Entropy of a five-state model with exclusions on the square lattice

Each site of the infinite square lattice is in one of the states a, b, c, d, e. Nearest neighbours must form one of the pairs aa, ab, ac, ad, bc, bd, ce, in either order. All allowed configurations have weight 1. Bound κ = lim Z^(1/N), where Z sums these weights on a rectangle of N sites with free boundaries. The entropy per site is ln κ.

Bounds are rounded outwards (lower ones down, upper ones up), and the gaps between them come from the printed numbers.

Let λₙ and μₙ be the growth factors of Z per row on an open strip and on a cylinder, with rows of n sites. Building Z column by column instead uses a matrix S that is symmetric, because the weights are mirror symmetric. Rayleigh's principle for S, with half of a strip as trial vector, gives κ^(n−m) ≥ λₙ/λₘ for odd m < n, and tr Sⁿ gives κⁿ ≤ μₙ for even n (Calkin–Wilf).

Each growth factor is the top eigenvalue of a transfer matrix T. Rows equivalent under spatial symmetry form one class, as do those joined by a slash, which continue alike. Entry (i, j) sums the weights of all rows of class j that can follow one of class i. Rows that are forbidden, or that nothing can follow, are left out.

Strip of 1, on a, b, c, d, e: T = [1 1 1 1 0; 1 0 1 1 0; 1 1 0 0 1; 1 1 0 0 0; 0 0 1 0 0] maps (55, 41, 36, 32, 12) to (164, 123, 108, 96, 36), so 164/55 ≤ λ₁ ≤ 36/12. Numerically, λ₁ ≈ 2.9924.
Strip of 2, on aa, ab, ac, ad, bc, bd, ce: T = [1 2 2 2 2 2 0; 1 1 2 2 1 1 0; 1 2 1 1 1 1 1; 1 2 1 1 1 1 0; 1 1 1 1 1 1 1; 1 1 1 1 1 1 0; 0 0 1 0 1 0 1] maps (51, 38, 35, 34, 30, 29, 10) to (383, 286, 265, 255, 227, 217, 75), so 217/29 ≤ λ₂ ≤ 265/35. Numerically, λ₂ ≈ 7.5265. Closing it changes nothing, so μ₂ = λ₂.
Cylinder of 3, on aaa, aab, aac/aad, abc/abd: T = [1 3 6 12; 1 2 6 8; 1 3 4 8; 1 2 4 6] maps (23, 18, 17, 14) to (347, 273, 257, 211), so 211/14 ≤ μ₃ ≤ 273/18. Numerically, μ₃ ≈ 15.104.

Each eigenvalue lies between a Rayleigh quotient and the largest ratio (Tv)ᵢ/vᵢ of a positive vector (Collatz–Wielandt), and what follows uses those enclosures unrounded, or the exact values. The table takes the best m, and gives the least gap so far in ln κ over the entropy, Δ ≈ 0.940 per site. The time at n = 5 includes finding μ₅.
n | m | κ ≥ | κ ≤ | gap/Δ | time
2 | 1 | 2.5152 | 2.7435 | 9.2% | <0.01 s
3 | 1 | 2.5351 | – | 8.4% | <0.01 s
4 | 3 | 2.5568 | 2.5870 | 1.2% | 0.01 s
5 | 3 | 2.5570 | – | 1.2% | 0.04 s
6 | 5 | 2.5573 | 2.5670 | 0.40% | 0.3 s
7 | 5 | 2.5573 | – | 0.40% | 0.4 s
8 | 7 | 2.5573 | 2.5613 | 0.17% | 17 s

Parity matters here: μ₃^(1/3) = 2.472 is below κ.

Altogether 0.9389 ≤ ln κ ≤ 0.9406. With activities exp(∓0.1) for state a, μ₈ gives κ ≤ 2.4420 and κ ≤ 2.6936. By convexity, with κ ≥ 2.5573, its share ρ of the sites obeys 0.461 ≤ ρ ≤ 0.520.